Cutting a C₁₈H₁₄ hydrocarbon with three hexagons into fragments: lower bounds in the Hubbard model

The molecule is C₁₈H₁₄, with the SMILES C=CC=Cc1cccc2c1ccc1ccccc12. Its 18 carbons, numbered in that order, have one π orbital each, and the 20 bonds are 1–2–…–18, 5–10, 9–18 and 13–18. The Hamiltonian is H = −Σ tᵢⱼhᵢⱼ + U Σ nᵢ↑nᵢ↓, where hᵢⱼ = Σσ (c†ᵢσ cⱼσ + h.c.) hops along a bond. The hopping tᵢⱼ is 1.1 on 1–2 and 3–4, 0.9 on 2–3 and 4–5, and 1 on the other bonds, with U = 8.

We bound E₀, the lowest energy of this finite lattice model with 18 π electrons, using interacting pieces of at most six atoms.

Bounds are rounded outwards (lower ones down, upper ones up, after a tiny safety margin that can shift even round values). Gaps and percentages come from the printed numbers.

From above, the best determinant found, which breaks spin symmetry with |n↑ − n↓| up to 0.96, gives −4.909 and a matrix-product state of bond dimension 200 gives E₀ ≤ −6.505, with a hopping energy of −12.4. For a lower bound, put xᵢ = nᵢ − 1 and qᵢ = xᵢ²/2. Since Σxᵢ = 0, the on-site terms equal 8Σqᵢ. If H is cut into pieces, E₀ is at least the sum of their lowest eigenvalues, each taken over all electron numbers N and spins S (Anderson's bound).

Start with the bonds. Each term is shared equally among those of the 20 pieces that contain it. Like pieces share a row.

piece | how many | N, S | energy ≥
−1.1h₁₂ + 8q₁ + 4q₂ | 1 | 2, 0 | −0.7203
−0.9h₂₃ + 4(q₂ + q₃) | 1 | 2, 0 | −0.6908
−1.1h₃₄ + 4(q₃ + q₄) | 1 | 2, 0 | −0.9733
−0.9h₄₅ + 4q₄ + (8/3)q₅ | 1 | 2, 0 | −0.7865
−h₅₆ + (8/3)q₅ + 4q₆ | 6 | 2, 0 | −0.9368
−h₅,₁₀ + (8/3)(q₅ + q₁₀) | 4 | 2, 0 | −1.0704
−h₆₇ + 4(q₆ + q₇) | 6 | 2, 0 | −0.8285

So E₀ ≥ −0.7203 − 0.6908 − 0.9733 − 0.7865 − 6×0.9368 − 4×1.0704 − 6×0.8285 = −18.0443. The pieces' ground states disagree: ⟨q₅⟩ is 0.080 in {4, 5} but 0.111 in {5, 10} (the trial state has 0.046). Moving a little of a term to the piece where it contributes the higher energy raises the sum.

The next table tunes the shares, then adds a free-electron piece that spans the whole graph (its minimum is −Σ|one-electron levels|), and then lets overlapping pieces trade terms Sᵢ·Sⱼ, xᵢxⱼ and longer hops that cancel in the sum. A piece that lies inside a larger one is dropped. A linking piece is a bond that those rings miss, with its neighbours if that makes at most six.

pieces | how many | atoms in each | equal | tuned | free piece | trades | gap/hopping energy | seconds
bonds | 20 | 2 | −18.05 | −17.83 | −16.19 | −16.19 | 78% | 6.5
stars (an atom and its neighbours) | 17 | 3–4 | −10.30 | −8.11 | −8.11 | −8.04 | 12% | 10
connected triples | 27 | 3 | −11.28 | −9.33 | −9.33 | −9.27 | 22% | 14
hexagons with linking pieces | 6 | 4–6 | −8.78 | −8.09 | −8.09 | −8.06 | 13% | 18
connected sets of four | 43 | 4 | −10.94 | −7.74 | −7.74 | −7.52 | 8.2% | 95
bonds with all their neighbours | 19 | 4–6 | −9.77 | −7.42 | −7.42 | −7.23 | 5.8% | 94

For the bonds with all their neighbours, the three steps remove 72%, 0% and 6% of the equal shares' gap. The connected sets of four end above the hexagons with linking pieces, although the latter have up to six atoms.

Here is a whole certificate on the hexagons with linking pieces, with the shares from the column “tuned” rounded. A piece's slack is its mean in the trial state less its bound.

piece | copies | N, S | energy ≥ | slack
−1.1h₁₂ − 0.9h₂₃ − 0.5h₃₄ + 8(q₁ + q₂) + 7.4q₃ − 0.4q₄ | 1 | 3, 1/2 or 5, 1/2 | −1.000 | 0.034
0.2(q₃ + q₄) | 1 | 2, 0 or 2, 1 | −0.001 | 0.016
−0.6h₃₄ − 0.9(h₄₅ + h₅,₁₀) − 0.5h₅₆ + 0.4q₃ + 8.2(q₄ + q₅) − 0.1q₆ + 2.3q₁₀ | 1 | 4, 0 or 6, 0 | −1.162 | 0.275
−0.5h₅₆ − 0.1h₅,₁₀ − (h₆₇ + h₇₈ + h₈₉) − 0.3h₉,₁₀ − 0.2q₅ + 8.1q₆ + 8(q₇ + q₈) + 2.7q₉ + 1.5q₁₀ | 1 | 6, 0 | −1.532 | 0.203
−0.7h₉,₁₀ − (h₉,₁₈ + h₁₀,₁₁ + h₁₁,₁₂ + h₁₂,₁₃) − 0.6h₁₃,₁₈ + 5.3(q₉ + q₁₈) + 4.2(q₁₀ + q₁₃) + 8(q₁₁ + q₁₂) | 1 | 6, 0 | −2.277 | 0.779
−(h₁₃,₁₄ + h₁₄,₁₅ + h₁₅,₁₆ + h₁₆,₁₇ + h₁₇,₁₈) − 0.4h₁₃,₁₈ + 3.8q₁₃ + 8(q₁₄ + q₁₅ + q₁₆ + q₁₇) + 2.7q₁₈ | 1 | 6, 0 | −2.175 | 0.334

So E₀ ≥ −1.000 − 0.001 − 1.162 − 1.532 − 2.277 − 2.175 = −8.147. The slacks add up to 1.641, which is this certificate's gap up to rounding, and 47% of that lies in the piece on {9, 10, 11, 12, 13, 18}. The best entry in the table of all the cuts gives −7.23 ≤ E₀ ≤ −6.505.